Weighted clusters for the SU(4) Heisenberg model on the pendant-spin Shastry–Sutherland lattice, J = (1, 1, 1)

SU(4) spins, each with four colours, sit on the infinite Shastry–Sutherland lattice with one extra site hanging from every site. Its 2D cell has eight sites (A1 to A4, B1 to B4), and A2(−1,0) is A2 shifted by (−1,0) cells. Each cell's 14 bonds form three symmetry classes:
class 1, J₁ = 1: A1–A2, A1–A2(−1,0), A1–A4, A1–A4(0,1), A2–A3, A2–A3(0,1), A3–A4, A3–A4(1,0) (making a connected net)
class 2, J₂ = 1: A1–A3(−1,1), A2–A4 (making dimers)
class 3, J₃ = 1: A1–B4, A2–B3, A3–B1, A4–B2 (to the pendant sites, making dimers)
H = Σ J Pᵢⱼ counts each bond once. Pᵢⱼ swaps two sites' colours. Bound the ground-state energy per site, e.

Bounds are rounded outwards (lower ones down, upper ones up), and a tiny safety margin can shift even round values. Gaps and percentages come from the printed numbers.

Let p₁, p₂, p₃ be the means of ⟨P⟩ over each class. Then e = p₁ + 0.25 p₂ + 0.5 p₃. The contents of Young diagrams with at most four rows show p₃ ≥ −1 on a bond and 4p₁ + p₂ + p₃ ≥ −3 on a six-arm star (A1, A2, A4, B4, A2(−1,0), A4(0,1), A3(−1,1)). Multiplying by 0.25 and 0.25 and summing gives e ≥ −1.0000.

Any state bounds e from above. These repeat a unit along the given cell vectors, perhaps with commuting or disjoint gates on top, so that interval arithmetic can evaluate them on the infinite lattice.
optimized unit | repeated by | e ≤
eight unentangled spins | (1,0) (0,1) | 10⁻⁶
one 8-site cluster | (1,0) (0,1) | −0.5965
one 8-site cluster joined by two 2-site gates | (1,0) (0,1) | −0.6018

For Anderson's cluster bound, spread one cell's total couplings, 8 for p₁, 2 for p₂ and 4 for p₃, over the matching terms in a cluster, to make an operator W. Averaged over its symmetry copies, ⟨W⟩ = 8e in the ground state, so e ≥ λ/8 for its lowest eigenvalue λ. The weights can be tuned, and other terms added with weights that cancel over equivalent places, since neither changes that average. These are four of 28 clusters tried with tuned weights, each the best trade-off of bound and simplicity in its size range, except III, picked as a weaker contrast:
I, A1 with five of its six neighbours: A1, B4, A2, A4, A2(−1,0), A4(0,1)
II, A1 with its six neighbours and one further site: A1, A3(−1,1), B4, B1(−1,1), A2(−1,0), A4(0,1), A2, A4
III, a class-2 bond with six of its eight neighbours: A1, A3(−1,1), B4, B1(−1,1), A2, A4, A2(−1,1), A4(−1,1)
IV, a class-2 bond with its eight neighbours: A1, A3(−1,1), A2(−1,0), A4(0,1), B4, B1(−1,1), A2, A4, A2(−1,1), A4(−1,1)

The table has certified lower bounds on e, with the number of free weights in brackets. The gap is from a row's best bound to the best trial state's energy, relative to 1.0393, that state's depth below the infinite-temperature energy 0.4375.
cluster | sites | bonds by class | equal weights | tuned weights | added pair terms | added three-site terms | gap | seconds
I | 6 | 4+1+1 | −1.2501 | −1.2501 (1) | none free | none free | 62% | 0.2
II | 8 | 6+2+2 | −1.2222 | −0.9680 (4) | −0.9657 (6) | −0.9626 (13) | 35% | 0.7
III | 8 | 4+3+2 | −1.6492 | −1.3119 (1) | none free | none free | 68% | 0.3
IV | 10 | 8+3+2 | −1.1441 | −0.9600 (2) | none free | not run | 34% | 3
On IV, tuned weights close 34% of the gap from −1.1441 and added pair terms none. The 6 sites of I beat the 8 of III by 0.0618.

Number the sites of IV from 1 to 10. Each row's terms share its weight evenly.
for | terms | equal weight | mean in a ground state of that W | tuned weight
p₁ | 1–3, 1–4, 2–3, 2–4 | 4 | −0.220 | 4.93
p₁ | 1–7, 1–8, 2–9, 2–10 | 4 | −0.770 | 3.07
p₂ | 1–2 | 2/3 | 0.156 | 1.85
p₂ | 7–8, 9–10 | 4/3 | −1.000 | 0.15
p₃ | 1–5, 2–6 | 4 | −0.991 | 4
Equal weights let p₁ be −0.770 on 1–7 but −0.220 on the equivalent 1–3. Tuning gives these two terms the weights 0.77 and 1.2, and both means become −0.452 in a mixture of the tuned W's lowest states. For the Young diagrams [4,2,2,2], [3,3,2,2], [3,3,3,1], [4,3,2,1], [5,2,2,1], W's lowest levels are −7.6828, −7.6824, −7.1996, −7.1278, −7.0863, and no other sector goes below the least of them. With these rounded weights, interval Cholesky factorization proves W ≥ −7.6828, so e ≥ −0.9604. The table's −0.9600 comes from a separate certificate, with the weights tuned to seven decimals.

The best lower bound is the table's entry for IV with tuned weights, whose certificate isn't printed. So −0.9600 ≤ e ≤ −0.6018, which is 0.6018 to 0.9600 below the unentangled state's 0.
uncertified mean | optimum of cluster IV | best trial state | difference × coefficient in e
p₁ | −0.4516 | −0.2151 | 0.2365
p₂ | −0.1888 | 0.0525 | 0.0603
p₃ | −0.9221 | −0.7997 | 0.0612
The last column adds up to 0.3580, which differs from cluster IV's gap of 0.3582 owing to rounding.

Retuning cluster II, without added terms, at other values of J₂ gives these bounds, beside its uncertified means:
J₂ | e ≥ | p₁ | p₂ | p₃
0.25 | −0.9794 | −0.50 | 0.28 | −1.00
0.5 | −0.9656 | −0.50 | 0.15 | −0.98
0.75 | −0.9611 | −0.48 | −0.02 | −0.95
1.25 | −0.9836 | −0.44 | −0.30 | −0.89
1.5 | −1.0058 | −0.42 | −0.40 | −0.86
2 | −1.0763 | −0.34 | −0.76 | −0.72